Bounding an observable with 2-RDM conditions: one C–C σ bond and two C–H σ bonds of cyclopropylamine with its C4–H11 bond stretched to 1.55 Å

Cyclopropylamine (C₃H₇N, SMILES NC1CC1, with its heavy atoms numbered from the left), with its C4–H11 bond stretched from 1.08 to 1.55 Å. Bond lengths in Å: C2–C4 1.51; C4–H10 1.08. We keep 6 electrons in 6 localized RHF/6-31G orbitals, and freeze the other 26. Filled in the mean field: 1 = σ(C4–H10), 2 = σ(C2–C4), 3 = σ(C4–H11). Empty: 4 = σ*(C4–H11), 5 = σ*(C2–C4), 6 = σ*(C4–H10).

H = Σ h_pq E_pq + ½ Σ (pq|rs)(E_pq E_rs − δ_qr E_ps), where E_pq = a_p†a_q + b_p†b_q, and a and b annihilate up and down electrons. Our bounds are for this finite model, defined by these rounded integrals, with h_pq = h_qp, (pq|rs) = (qp|rs) = (rs|pq) and all others zero. Repulsion integrals under 15 were replaced by their mean field. All energies are in millihartree.
h11 = −2879, h22 = −2822, h33 = −2433, h44 = −2116, h55 = −1944, h66 = −1962, h12 = −129, h13 = −97, h14 = −56, h15 = 71, h16 = −328, h23 = −80, h24 = −18, h25 = 338, h26 = −47, h34 = −404, h35 = 8, h36 = −9, h45 = −33, h46 = 12, h56 = −14
(11|11) = 696, (11|22) = 401, (11|33) = 358, (11|44) = 394, (11|55) = 402, (11|66) = 645, (22|22) = 657, (22|33) = 356, (22|44) = 384, (22|55) = 602, (22|66) = 403, (33|33) = 543, (33|44) = 537, (33|55) = 350, (33|66) = 358, (44|44) = 572, (44|55) = 382, (44|66) = 395, (55|55) = 600, (55|66) = 404, (66|66) = 649
(12|12) = 18, (13|13) = 16, (14|14) = 23, (15|15) = 23, (16|16) = 157, (23|23) = 16, (24|24) = 18, (25|25) = 150, (26|26) = 17, (34|34) = 161, (35|35) = 16, (36|36) = 16, (45|45) = 20, (46|46) = 21, (56|56) = 20
(11|12) = 15, (11|24) = −15, (11|25) = −101, (11|26) = 24, (11|34) = 113, (11|35) = 19, (11|36) = 29, (11|45) = 36, (22|12) = 20, (22|15) = −35, (22|16) = 90, (22|34) = 106, (22|35) = −31, (22|36) = −16, (22|46) = −28, (33|13) = 23, (33|14) = 28, (33|16) = 74, (33|23) = 21, (33|24) = 24, (33|25) = −77, (33|56) = 23, (44|13) = 20, (44|14) = 23, (44|16) = 93, (44|23) = 17, (44|24) = 19, (44|25) = −93, (44|56) = 22, (55|15) = −26, (55|16) = 94, (55|34) = 108, (55|35) = −24, (55|46) = −24, (66|25) = −103, (66|26) = 18, (66|34) = 115, (66|36) = 23, (66|45) = 29
(12|15) = −17, (13|14) = 18, (13|16) = 15, (14|46) = 18, (15|56) = 17, (16|25) = −40, (16|34) = 43, (23|24) = 15, (23|25) = −16, (24|45) = −16, (25|34) = −42, (26|56) = −17, (35|45) = 15, (36|46) = 16

We want two-sided bounds on A = n4 + n5 + n6, the number of electrons excited into σ*(C4–H11), σ*(C2–C4) and σ*(C4–H10), in the lowest singlet. Which conditions matter for it? The variational 2-RDM (two-electron reduced density matrix) lower bound, or bootstrap, is a semidefinite program. Its unknowns are the one- and two-body moments (expectation values), and it minimizes ⟨H⟩ under conditions that the true state meets. The moments that it finds, the minimizer, need not be those of any state. They can be taken real, and averaged over spin rotations. We start with the sum rules ⟨N⟩ = 6, ⟨E_pq N⟩ = 6⟨E_pq⟩ and ⟨S²⟩ = 0, and with ⟨O†O⟩ ≥ 0 for every O that removes two electrons (the P condition), adds two (Q) or moves one (G). To bound A, we minimize ⟨A⟩ or ⟨−A⟩ instead, with the ceiling ⟨H⟩ ≤ −10074.48, which is just above the energy of multireference CISD (up to two electrons moved from 222000 or 220200). We build several such CI states with the help of the exact eigenvector, and pick one with a small error. At each step we try further conditions, going on to larger ones, up to a limit, if none gains much. We shortlist them by their results, and from that list keep the cheapest that narrows the range at least half as much as the best. Tables also give the gain in the energy bound.

For orbital 1, say, α1 = a1†a1, β1 = b1†b1, α1′ = 1 − α1, n1 = E11, m1 = 2 − n1, S1 is its spin, and z1, s1 and d1 project on zero, single and double occupation. A configuration lists the number of electrons in each orbital. We compare with a trial state, here the lowest singlet eigenvector, at −10074.904. Its main configurations, with their weights rounded down, are 222000 95.4%, 220200 2.7%, 202020 0.71%, 022002 0.68%, 211110 0.12%, 121101 0.12%. Numbers are computed in floating point unless they are called proved. Proved bounds are rounded outwards. Unproved energies and gains can be off by 1 in their last digit, as we round them so that they add up. Working uses the printed numbers, an expectation value given without working uses the unrounded moments, and a 0 may be a small number rounded.

The trial state has ⟨A⟩ = 0.0932. Adding λA to H, made Hermitian, would change its energy by λ⟨A⟩ − ½χλ² to second order, with χ = 0.31 per hartree. So actual states with a small extra energy g can shift ⟨A⟩ by about √(2χg). P, Q and G bound the energy by −10077.894, which is g = 3.414 below the ceiling, and that suggests a range of ±0.0460. Diagonalizing H + λA for all λ shows that actual singlet states within that g shift it by −0.0399 and +0.0522 at most.

Step 1. The range is 0.0578 to 0.1527, a width of 0.0949. We always look at the end that is further from the trial state's value. Here that is the upper end, the minimizer of ⟨−A⟩. We show a few of the moments, rounded, in units of 10⁻⁴. We mostly pick ones that differ a lot from the trial state's, or that A or a test below depends on.
moment | meaning | trial state | minimizer
d5 | σ*(C2–C4) doubly occupied | 77 | 122
n4 | electrons in σ*(C4–H11) | 586 | 1008
n5 | electrons in σ*(C2–C4) | 178 | 267
n6 | electrons in σ*(C4–H10) | 168 | 253
m1n6 | holes in σ(C4–H10) times electrons in σ*(C4–H10) | 309 | 483
m3n4 | holes in σ(C4–H11) times electrons in σ*(C4–H11) | 1134 | 1964
E43² | a pair from σ(C4–H11) to σ*(C4–H11) | −3267 | −4235
Against the trial state, the minimizer changes the terms of H that move no electrons by +34.20. Among the others, it saves most on moving a pair from σ(C4–H11) to σ*(C4–H11) (−15.57), then a pair from σ(C4–H10) to σ*(C4–H10) (−5.68), then a pair from σ(C2–C4) to σ*(C2–C4) (−5.38).
With K = n4 + n5 + n6 electrons excited, ⟨K(K − 1)⟩/⟨K⟩ would be 1 for double excitations alone. It is 1.06 in the trial state and 1.55 in the minimizer, whose excitations come in larger bunches.

To find the numbered tests, we scan thousands of simple inequalities at the minimizer, and pick a few that it breaks, favouring short ones with a large estimated gain.

Erdahl's T1 condition is ⟨O†O + OO†⟩ ≥ 0 for any sum O of products of three annihilators. The three-body terms cancel.
(1) This tests the amplitude for moving a pair from σ(C4–H10) to σ(C2–C4) with the T1 operators u = a1b1a6, v = a2b2a6 and w = a3b3a6, writing (u,v) for ⟨u†v + vu†⟩.
(u,u) = ⟨α1β1α6 + α1′β1′α6′⟩ = ⟨½ n6 + z1 − ½ m1n6⟩ = ½(253) + 121 − ½(483) = 6
(v,v) = ⟨α2β2α6 + α2′β2′α6′⟩ = ⟨½ n6 + z2 − ½ m2n6⟩ = ½(253) + 119 − ½(135) = 178
(w,w) = ⟨α3β3α6 + α3′β3′α6′⟩ = ⟨½ n6 + z3 − ½ m3n6⟩ = ½(253) + 485 − ½(162) = 530.5
(u,v) = ⟨a2†b2†b1a1⟩ = ⟨½ E21²⟩ = ½(95) = 47.5
(u,w) = ⟨a3†b3†b1a1⟩ = ⟨½ E31²⟩ = ½(182) = 91
(v,w) = ⟨a3†b3†b2a2⟩ = ⟨½ E32²⟩ = ½(156) = 78
For O = 10u − 2v − w, (O,O) = 100(6) + 4(178) + 530.5 − 40(47.5) − 20(91) + 4(78) = −1565.5, which is impossible. The trial state gives 333.

(2) The spin of σ*(C4–H11) can couple to σ*(C2–C4) only while that holds one electron, and S4·S5 is −¾ in a singlet and ¼ in a triplet. So S4·S5 ≤ ¼ s5.
⟨¼ s5 − S4·S5⟩ = ¼(23) − 12 = −6.25, which is impossible. The trial state gives 5.8.

T2 is like T1, but for products of a creator followed by two annihilators.
(3) This tests the amplitude for moving a pair from σ(C4–H10) to σ(C4–H11) with the T2 operators u = E13a4, v = E13a2 and w = E31a4.
(u,u) = ⟨m3 − ½ m1m3 + ½ m1n4 − ½ m3n4 − 2 S1·S3⟩ = 999 − ½(179) + ½(187) − ½(1964) − 2(6) = 9
(v,v) = ⟨m1 − ½ m1m2 − ½ m1m3 + ½ m2m3 − 2 S1·S3⟩ = 263 − ½(123) − ½(179) + ½(158) − 2(6) = 179
(w,w) = ⟨m1 − ½ m1m3 − ½ m1n4 + ½ m3n4 − 2 S1·S3⟩ = 263 − ½(179) − ½(187) + ½(1964) − 2(6) = 1050
(u,v) = ⟨½ E42m1 − ½ E42m3⟩ = ½(−126) − ½(22) = −74
(u,w) = ⟨E31²⟩ = 182
(v,w) = 0
For O = 6u + 2v − w, (O,O) = 36(9) + 4(179) + 1050 + 24(−74) − 12(182) − 4(0) = −1870, which is impossible. The trial state gives 1506.

Braces limit O to some orbitals. Three sets in braces give the orbitals for each of O's three factors. Doublet or quartet limits O to that spin. We can ask that a few orbitals have a positive reduced density matrix, with only the electron numbers and spins that the other orbitals can complete. Its higher moments are new unknowns, shared with any other condition on those orbitals. The Brillouin conditions are ⟨[H, E_pq]⟩ = 0, which holds in any eigenstate.
A condition's cost is its number of Lagrange multipliers: one for an equation or inequality, and r(r + 1)/2 for each spin block with r rows, which makes 2034 for P, Q and G.
To search for good orbitals for a type of condition, we estimate the gains of many choices for the end that we look at, solve with up to three of the most promising, and list the best for that end. Other candidates may just take the orbitals of a numbered test. In all we solve with 16 conditions, and list 10.
condition | cost | energy gain | least ⟨A⟩ | greatest ⟨A⟩ | width
(3) with any coefficients | 6 | 0.095 | 0.0581 | 0.1518 | 0.0937
Brillouin conditions | 15 | 0.000 | 0.0578 | 0.1527 | 0.0949
density matrix of {4,5} | 15 | 0.017 | 0.0578 | 0.1526 | 0.0948
T1 on {6}{1,2,3}{1,2,3} | 51 | 0.404 | 0.0599 | 0.1495 | 0.0896
T2 on {1,3}†{1,3}{2,4} | 172 | 0.243 | 0.0587 | 0.1503 | 0.0916
doublet T1 on {1,2,5,6} | 210 | 0.592 | 0.0605 | 0.1468 | 0.0863
T1 on {1,2,3,6} | 220 | 0.509 | 0.0603 | 0.1481 | 0.0878
T1 on {1,3}{4,6}{1,3,4,5} | 289 | 0.764 | 0.0612 | 0.1447 | 0.0835
doublet T2 on {1,3,6}†{1,3}{2,4} | 300 | 0.263 | 0.0590 | 0.1503 | 0.0913
density matrices of {1,2,6}, {1,3,6} and {2,3,5} | 315 | 1.044 | 0.0631 | 0.1424 | 0.0793
The Brillouin conditions close 0% of the energy gap, and 0% of the range. We keep doublet T1 on {1,2,5,6}.

Step 2. We look at the upper end, the minimizer of ⟨−A⟩.
moment | meaning | trial state | minimizer
n4 | electrons in σ*(C4–H11) | 586 | 972
n5 | electrons in σ*(C2–C4) | 178 | 256
n6 | electrons in σ*(C4–H10) | 168 | 240
m1n6 | holes in σ(C4–H10) times electrons in σ*(C4–H10) | 309 | 450
E43² | a pair from σ(C4–H11) to σ*(C4–H11) | −3267 | −4152
⟨K(K − 1)⟩/⟨K⟩ is 1.47, against 1.06 in the trial state.

(4) This tests the amplitude for moving a pair from σ(C4–H10) to σ(C4–H11) with the T1 operators u = a1b1a6 and v = a3b3a6.
(u,u) = ⟨α1β1α6 + α1′β1′α6′⟩ = ⟨½ n6 + z1 − ½ m1n6⟩ = ½(240) + 111 − ½(450) = 6
(v,v) = ⟨α3β3α6 + α3′β3′α6′⟩ = ⟨½ n6 + z3 − ½ m3n6⟩ = ½(240) + 466 − ½(129) = 521.5
(u,v) = ⟨a3†b3†b1a1⟩ = ⟨½ E31²⟩ = ½(165) = 82.5
For O = 8u − v, (O,O) = 64(6) + 521.5 − 16(82.5) = −414.5, which is impossible. The trial state gives 177.

We solve with 14 conditions, and list 7.
condition | cost | energy gain | least ⟨A⟩ | greatest ⟨A⟩ | width
Brillouin conditions | 15 | 0.006 | 0.0605 | 0.1467 | 0.0862
T1 on {1,4,6} | 37 | 0.133 | 0.0612 | 0.1455 | 0.0843
T1 on {1,3,6} | 37 | 0.151 | 0.0613 | 0.1455 | 0.0842
density matrix of {1,3,6} | 105 | 0.267 | 0.0618 | 0.1440 | 0.0822
(4) for every choice of orbitals | 120 | 0.228 | 0.0620 | 0.1453 | 0.0833
T1 on {4}{1,2,3}{1,2,3,4,5,6} | 345 | 0.711 | 0.0643 | 0.1389 | 0.0746
doublet T1 on {3,4}{1,3,4,5}{1,4,5,6} | 465 | 0.599 | 0.0636 | 0.1399 | 0.0763
We keep T1 on {4}{1,2,3}{1,2,3,4,5,6}.

Step 3. We look at the upper end, the minimizer of ⟨−A⟩.
moment | meaning | trial state | minimizer
n4 | electrons in σ*(C4–H11) | 586 | 923
n5 | electrons in σ*(C2–C4) | 178 | 241
n6 | electrons in σ*(C4–H10) | 168 | 225
m1n6 | holes in σ(C4–H10) times electrons in σ*(C4–H10) | 309 | 419
E43² | a pair from σ(C4–H11) to σ*(C4–H11) | −3267 | −4047
⟨K(K − 1)⟩/⟨K⟩ is 1.37, against 1.06 in the trial state.

(5) This tests the amplitude for moving a pair from σ(C4–H10) to σ(C4–H11) with the T1 operators u = a1b1a6, v = a1a2b5 and w = a3b3a6.
(u,u) = ⟨α1β1α6 + α1′β1′α6′⟩ = ⟨½ n6 + z1 − ½ m1n6⟩ = 5
(v,v) = ⟨α1α2β5 + α1′α2′β5′⟩ = ⟨½ n5 + ¼ m1m2 − ¼ m1n5 − ¼ m2n5 + ⅓ S1·S2 − ⅓ S1·S5 − ⅓ S2·S5⟩ = 14
(w,w) = ⟨α3β3α6 + α3′β3′α6′⟩ = ⟨½ n6 + z3 − ½ m3n6⟩ = 493
(u,v) = ⟨−a6†b1†b5a2⟩ = ⟨−⅙ E12E65 − ⅓ E62E15⟩ = −7
(u,w) = ⟨a3†b3†b1a1⟩ = ⟨½ E31²⟩ = 59
(v,w) = 0
For O = 11u + 4v − w, (O,O) = 121(5) + 16(14) + 493 + 88(−7) − 22(59) − 8(0) = −592, which is impossible. The trial state gives 205.

T2′ extends T2 by letting each of its two squares add its own single annihilators, on any of the same orbitals, to O. A triangle inequality says that the probabilities of an occupation pattern on three spin orbitals and of its opposite have a nonnegative sum. The stability condition is ⟨[O†, [H, O]]⟩ ≥ 0 for every combination O of the E_pq, which keeps N and S and so can't lower the energy.
We solve with 23 conditions, and list 10. From a long list like this one we also drop some at random, but never the best of all for that end.
condition | cost | energy gain | least ⟨A⟩ | greatest ⟨A⟩ | width
Brillouin conditions | 15 | 0.012 | 0.0643 | 0.1386 | 0.0743
T1 on {1,3}{5,6}{1,2,3} | 157 | 0.124 | 0.0651 | 0.1376 | 0.0725
quartet T1 | 210 | 0.217 | 0.0654 | 0.1356 | 0.0702
all triangle inequalities | 440 | 0.000 | 0.0643 | 0.1389 | 0.0746
T2 on {1,4,5,6}†{2,5}{4,5} | 484 | 0.159 | 0.0652 | 0.1369 | 0.0717
T2′ on {1,3,6} | 606 | 0.059 | 0.0646 | 0.1381 | 0.0735
stability condition | 666 | 0.000 | 0.0643 | 0.1389 | 0.0746
T1 on {1,2,3,4,6} | 875 | 0.458 | 0.0668 | 0.1324 | 0.0656
T2 on {1,2,3,6}†{2,3}{2,4,5} | 1200 | 0.197 | 0.0653 | 0.1361 | 0.0708
T1 on {1,3,4}{2,4,6}{1,2,3,5,6} | 1602 | 0.660 | 0.0680 | 0.1289 | 0.0609
We keep T1 on {1,2,3,4,6}.

Step 4. We look at the upper end, the minimizer of ⟨−A⟩.
moment | meaning | trial state | minimizer
d5 | σ*(C2–C4) doubly occupied | 77 | 103
n4 | electrons in σ*(C4–H11) | 586 | 877
n5 | electrons in σ*(C2–C4) | 178 | 233
n6 | electrons in σ*(C4–H10) | 168 | 214
E43² | a pair from σ(C4–H11) to σ*(C4–H11) | −3267 | −3956
⟨K(K − 1)⟩/⟨K⟩ is 1.26, against 1.06 in the trial state.

(6) This tests the amplitude for moving an electron from σ*(C4–H11) to σ*(C2–C4) with the T2 operators u = b4†a2a5, v = b5†a2a5 and w = b5†a2a4.
(u,u) = ⟨α2β4′α5 + α2′β4α5′⟩ = ⟨½ n5 + ¼ m2n4 − ¼ m2n5 − ¼ n4n5 + ⅓ S2·S4 + ⅓ S2·S5 + ⅓ S4·S5⟩ = 5
(v,v) = ⟨α2α5β5′ + α2′α5′β5⟩ = ⟨½ n5 − d5 + ⅔ S2·S5⟩ = 2
(w,w) = ⟨α2α4β5′ + α2′α4′β5⟩ = ⟨½ n4 − ¼ m2n4 + ¼ m2n5 − ¼ n4n5 + ⅓ S2·S4 + ⅓ S2·S5 + ⅓ S4·S5⟩ = 490
(u,v) = ⟨b5†b4α2′ − b5†b4α5⟩ = ⟨−½ E54n5 + ⅓ E54m2 − ⅙ E52E24⟩ = −5
(u,w) = ⟨−a5†b5†b4a4⟩ = ⟨−½ E54²⟩ = −53
(v,w) = ⟨a5†a4 − a5†a4α2′ − a5†a4β5⟩ = ⟨½ E54 − ½ E54n5 − ⅙ E54m2 − ⅙ E52E24⟩ = −15
For O = 8u + 8v + w, (O,O) = 64(5) + 64(2) + 490 + 128(−5) + 16(−53) + 16(−15) = −790, which is impossible. The trial state gives 185.

We solve with 23 conditions, and list 10.
condition | cost | energy gain | least ⟨A⟩ | greatest ⟨A⟩ | width
Brillouin conditions | 15 | 0.006 | 0.0668 | 0.1323 | 0.0655
(6) for every choice of orbitals | 120 | 0.067 | 0.0674 | 0.1316 | 0.0642
T2 on {2,4,5} | 423 | 0.095 | 0.0675 | 0.1312 | 0.0637
stability condition | 666 | 0.000 | 0.0668 | 0.1324 | 0.0656
density matrix of {1,2,3,5} | 860 | 0.338 | 0.0693 | 0.1276 | 0.0583
T1 on {1,2,3,4,5} | 875 | 0.358 | 0.0692 | 0.1268 | 0.0576
all of T1 | 2695 | 0.583 | 0.0708 | 0.1229 | 0.0521
quartet T2 | 4095 | 0.586 | 0.0710 | 0.1230 | 0.0520
T2 on {1,2,3,4,5} | 9150 | 0.430 | 0.0697 | 0.1257 | 0.0560
T2′ on {2,3,4,5,6}†{1,2,3,5}{2,3,4,5,6} | 16513 | 0.816 | 0.0727 | 0.1185 | 0.0458
We keep all of T1.

In one more step we solve with 15 conditions, but the one that we would keep narrows the range by only 5%. We stop without it.

For comparison, we add whole conditions to P, Q and G in place of ours.
condition | cost | energy gap | width | width with the Brillouin conditions too
all of T1 | 2695 | 0.646 | 0.0520 | 0.0520
all of T2′ | 30201 | 0.056 | 0.0345 | 0.0345

For the conditions that we kept, the Lagrange multipliers write A and −A as constants plus terms with nonnegative expectation values (sum-of-squares certificates, too long to print). Rounding them and the trial state, checking in exact arithmetic and rounding the result outwards proves 0.0708 ≤ ⟨A⟩ ≤ 0.1229.